Two strictly correlated electrons in a double dot

In continuous three-dimensional space, the density ρ is a sum of normalized Gaussians ∝ exp(−a|r − R|²) with centres R on the z axis: weight 1.5 with a = 1 at z = 0 and weight 0.5 with a = 4 at z = 4. At distance d the two electrons repel with 1/d. V is the least mean repulsion of any plan, a joint distribution of their positions with density ρ.

Bounds on V are rounded outwards (lower ones down, upper ones up). Percentages come from the printed numbers.

Let s be the distance from the z axis. Each electron has ⟨z⟩ = 1, a variance of 3.41 in z, and ⟨s²⟩ = 0.813. The mean d² is at most 4(3.41 + 0.813), which would need a fixed centre of mass. As 1/d is falling and convex in d², V ≥ 0.243, which misses by 19% of V (in percentages, the best upper bound below stands for V). Independent electrons would repel by 0.642 (uncertified).

Putting them on opposite sides of the axis keeps ρ and maximizes d² = (z − z′)² + (s + s′)², which leaves a transport problem in the half-plane of (z, s). On a mesh, a plan that pairs cells gives an upper bound. A bilinear Kantorovich potential with u(r) + u(r′) ≤ 1/d everywhere gives V ≥ ∫ρu. Both allow for the curvature of 1/d, at most 2/d³, inside the cells, and for the density beyond the mesh.
cells | V ≥ | V ≤ | gap/V | time
18×6 | 0.267 | 0.306 | 13% | 0.2 s
30×10 | 0.2938 | 0.3027 | 3.0% | 0.5 s
48×16 | 0.29924 | 0.30169 | 0.81% | 3 s
72×24 | 0.30045 | 0.30136 | 0.30% | 18 s
108×36 | 0.30084 | 0.30122 | 0.13% | 220 s

Moving the dots, with their shapes fixed (72×24 cells):
centres | V ≥ | V ≤
0, 1 | 0.4601 | 0.4618
0, 2 | 0.3853 | 0.3866
0, 6 | 0.2632 | 0.2641

The rest is uncertified, from the finest mesh. For an electron at a given z, the table has the density per unit length, the mean number to its left, its partner's mean position and distance, u on and off the axis, and half the Hartree potential on the axis, which an independent partner would give. Only the potentials' slopes are comparable.
z | per length | number to the left | partner's z | distance | u, s = 0 | u, s = 0.8 | ½v_H
−1 | 0.31 | 0.12 | 1.4 | 2.9 | 0.205 | 0.180 | 0.68
−0.5 | 0.66 | 0.36 | 2.3 | 3.5 | 0.231 | 0.224 | 0.84
0 | 0.85 | 0.75 | 2.4 | 3.5 | 0.258 | 0.250 | 0.91
0.5 | 0.66 | 1.14 | 0.9 | 3.1 | 0.286 | 0.253 | 0.85
1 | 0.31 | 1.38 | −0.9 | 2.7 | 0.255 | 0.209 | 0.72
1.5 | 0.09 | 1.47 | −0.8 | 2.9 | 0.183 | 0.154 | 0.58
2 | 0.02 | 1.50 | −0.8 | 3.2 | 0.123 | 0.105 | 0.50
2.5 | 0.002 | 1.50 | −0.8 | 3.6 | 0.078 | 0.065 | 0.47
3 | 0.01 | 1.50 | −0.9 | 4.0 | 0.045 | 0.034 | 0.50
3.5 | 0.21 | 1.54 | −0.7 | 4.3 | 0.017 | 0.008 | 0.64
4 | 0.56 | 1.75 | −0.2 | 4.3 | −0.009 | −0.018 | 0.75
4.5 | 0.21 | 1.96 | 0.4 | 4.2 | −0.036 | −0.044 | 0.59

The plan has a correlation coefficient of −0.44 along the axis and −0.87 across it. Its mean d² is 12.87, against the limit of 16.9, and d has mean 3.500 and spread 0.79. With 1.50 electrons below z = 2, both lie on one side of it with probability 0.50; the least possible is 0.50, and independence gives 0.63.